Four protons and five neutrons in the 0d5/2 shell with a quadrupole force: bounds on the lowest I = 5/2, T = 1/2 level

Four protons and five neutrons occupy one j = 5/2 orbit, a finite basis of 12 states. In MeV,
H = −n₀ − 0.66 n₁ − 0.1 n₂ + 0.41 n₃ + 0.5 n₄ − 0.36 n₅,
where n_J counts the pairs of angular momentum J = 0, …, 5 (isospin 1 for even J, 0 for odd). The pair energies are those of a pure quadrupole–quadrupole attraction, rounded. Bound E, the lowest of the two levels with total spin I = 5/2 and isospin T = 1/2.

Bounds are rounded outwards (lower ones down, upper ones up). Gaps and percentages come from the printed numbers.

⟨H⟩ depends only on the mean n_J ≥ 0, so minimizing it under any conditions that every state obeys bounds E from below. There are 9·8/2 = 36 pairs, so E ≥ 36·(−1) = −36. Written as a sum over pairs, T² fixes Y = n₀ + n₂ + n₄ at T(T + 1)/2 + 3·9·7/8 = 24. Likewise I² fixes X = 2 n₁ + 6 n₂ + 12 n₃ + 20 n₄ + 30 n₅ at I(I + 1) + 9·7·j(j + 1) = 35/4 + 2205/4 = 560. These sum rules give −13.320, at n₀ = 14, n₄ = 10 and n₅ = 12.

The square of the rank-k multipole operator (k = 2, …, 5) can't be negative. Recoupled into pairs, it is G_k = 9 + 2 Σ R_k(J) n_J ≥ 0, with R_k(J) = −6(−1)^J{5/2 5/2 J; 5/2 5/2 k} (a 6j symbol). The isovector one (k ≥ 1) is G′_k = 27 + 2 (Σ_(J even) − 3 Σ_(J odd)) R_k(J) n_J ≥ 0. The three holes form pairs too. In a channel of w = 2J + 1 (singlet) or 3(2J + 1) (triplet) states, reordering the operators counts h_J = n_J + w(1 − 2·9/12) ≥ 0 of them, so n₀ ≥ 3/2, n₁ ≥ 3/2, n₂ ≥ 15/2, n₃ ≥ 7/2, n₄ ≥ 27/2 and n₅ ≥ 11/2. The SO(5) quasi-spin Casimir gives n₀ = [(9 − v)(9 − v)/4 + t(t + 1) − 3/4]/6 at seniority v and reduced isospin t. State counting allows (v, t) = (1, 1/2) and (3, 1/2), with n₀ = 8/3 and 3/2, so n₀ ≤ 8/3.

Of these 16 inequalities the minimum violates ten. Each step imposes the violated one that raises the bound most. Only the closest runners-up are named, and bounds come from the unrounded minima.
1. G₅ = 9 − (462 n₀ − 330 n₁ + 165 n₂ − 55 n₃ + 11 n₄ − n₅)/231 is −19.4 there. Imposing G₅ ≥ 0 gives E ≥ −4.911, at n₀ = 731/98, n₁ ≈ 4.67, n₄ ≈ 16.54 and n₅ ≈ 7.33. In its place, n₃ ≥ 7/2 would give −5.900, n₀ ≤ 8/3 would give −6.035 and G′₁ (which was −50) would give −6.350.
2. Imposing n₃ ≥ 7/2 gives E ≥ −0.508, at n₀ ≈ 6.66, n₁ ≈ 3.00, n₃ = 7/2, n₄ ≈ 17.34 and n₅ ≈ 5.50. In its place, G′₂ (which was −8.7) would give −2.619, n₀ ≤ 8/3 would give −3.394 and G₃ (which was −22) would give −3.552.
3. Imposing n₀ ≤ 8/3 gives E ≥ 0.755, at n₀ = 8/3, n₁ = 141/91, n₂ ≈ 8.592, n₃ = 7/2, n₄ ≈ 12.742 and n₅ ≈ 6.951. In its place, G₃ (which was −18) would give 0.596.
4. Imposing n₄ ≥ 27/2 gives E ≥ 1.096, at n₀ = 8/3, n₁ = 27/14, n₂ = 47/6, n₃ = 7/2, n₄ = 27/2 and n₅ = 46/7. In its place, G′₁ (which was −0.94) would give 0.821.
Now all 16 hold, and G₅ is no longer tight. The linear program's multipliers give a certificate, in which no term after the first is negative in this sector. Using Σ n_J = 36,
H = 307/280 + (337/350) h₃ + (117/140) (8/3 − n₀) + (9/20) h₄ + (181/350) (Y − 24) + (3/280) (X − 560) ≥ 307/280.
Leaving out one group at a time, the linear program falls to −0.627 without the hole pairs and to 0.817 without seniority, and can spare the G′_k, the even-rank G_k or the odd-rank G_k.

Trial states in this sector bound E from above. The one of seniority 1, with n_J ≈ 2.67, 1.71, 7.62, 4.00, 13.71, 6.29, gives E ≤ 1.675. The best I = 5/2, T = 1/2 vector in 9 determinants (10 ms), with n_J ≈ 2.48, 1.93, 8.00, 3.57, 13.52, 6.50, gives E ≤ 1.326. (A state of greatest G₂ does as well, to three decimals.) The best vector's excess of 0.230 MeV over 1.096 comes from the certificate's terms (multiplier times value in the unrounded state), led by (117/140)·0.182 for (8/3 − n₀) (66%), (337/350)·0.0715 for h₃ (30%) and (9/20)·0.0186 for h₄ (4%).

For O of the form a†a†a† (T1) or a†a†a (T2), the three-body terms of O†O + OO† ≥ 0 cancel, which leaves 25 matrix conditions on the n_J, of size ≤ 6. Step 4 satisfies them all, so they gain nothing.
conditions | E ≥ | gap | time
sum rules | −13.320 | 852% | <1 ms
linear program | 1.096 | 13% | 1 ms
+ T1 | 1.096 | 13% | 20 ms
+ T2 | 1.096 | 13% | 40 ms
Gaps to the upper bound are shares of the 1.720 MeV of binding below 3.046, the mean energy of all T = 1/2 states. So 1.096 ≤ E ≤ 1.326 MeV.

Adding ⟨H⟩ ≤ 1.33 and extremizing each n_J encloses its mean in the true lowest state.
J | linear program | + T1, T2
0 | 2.38 to 2.67 | 2.38 to 2.67
1 | 1.77 to 2.15 | 1.77 to 2.09
2 | 7.50 to 8.12 | 7.59 to 8.12
3 | 3.50 to 3.75 | 3.50 to 3.75
4 | 13.50 to 13.90 | 13.50 to 13.75
5 | 6.35 to 6.58 | 6.40 to 6.58
An average state of this isospin has n₀ = 1.6, so the lowest one has at least 1.4 times as many J = 0 pairs.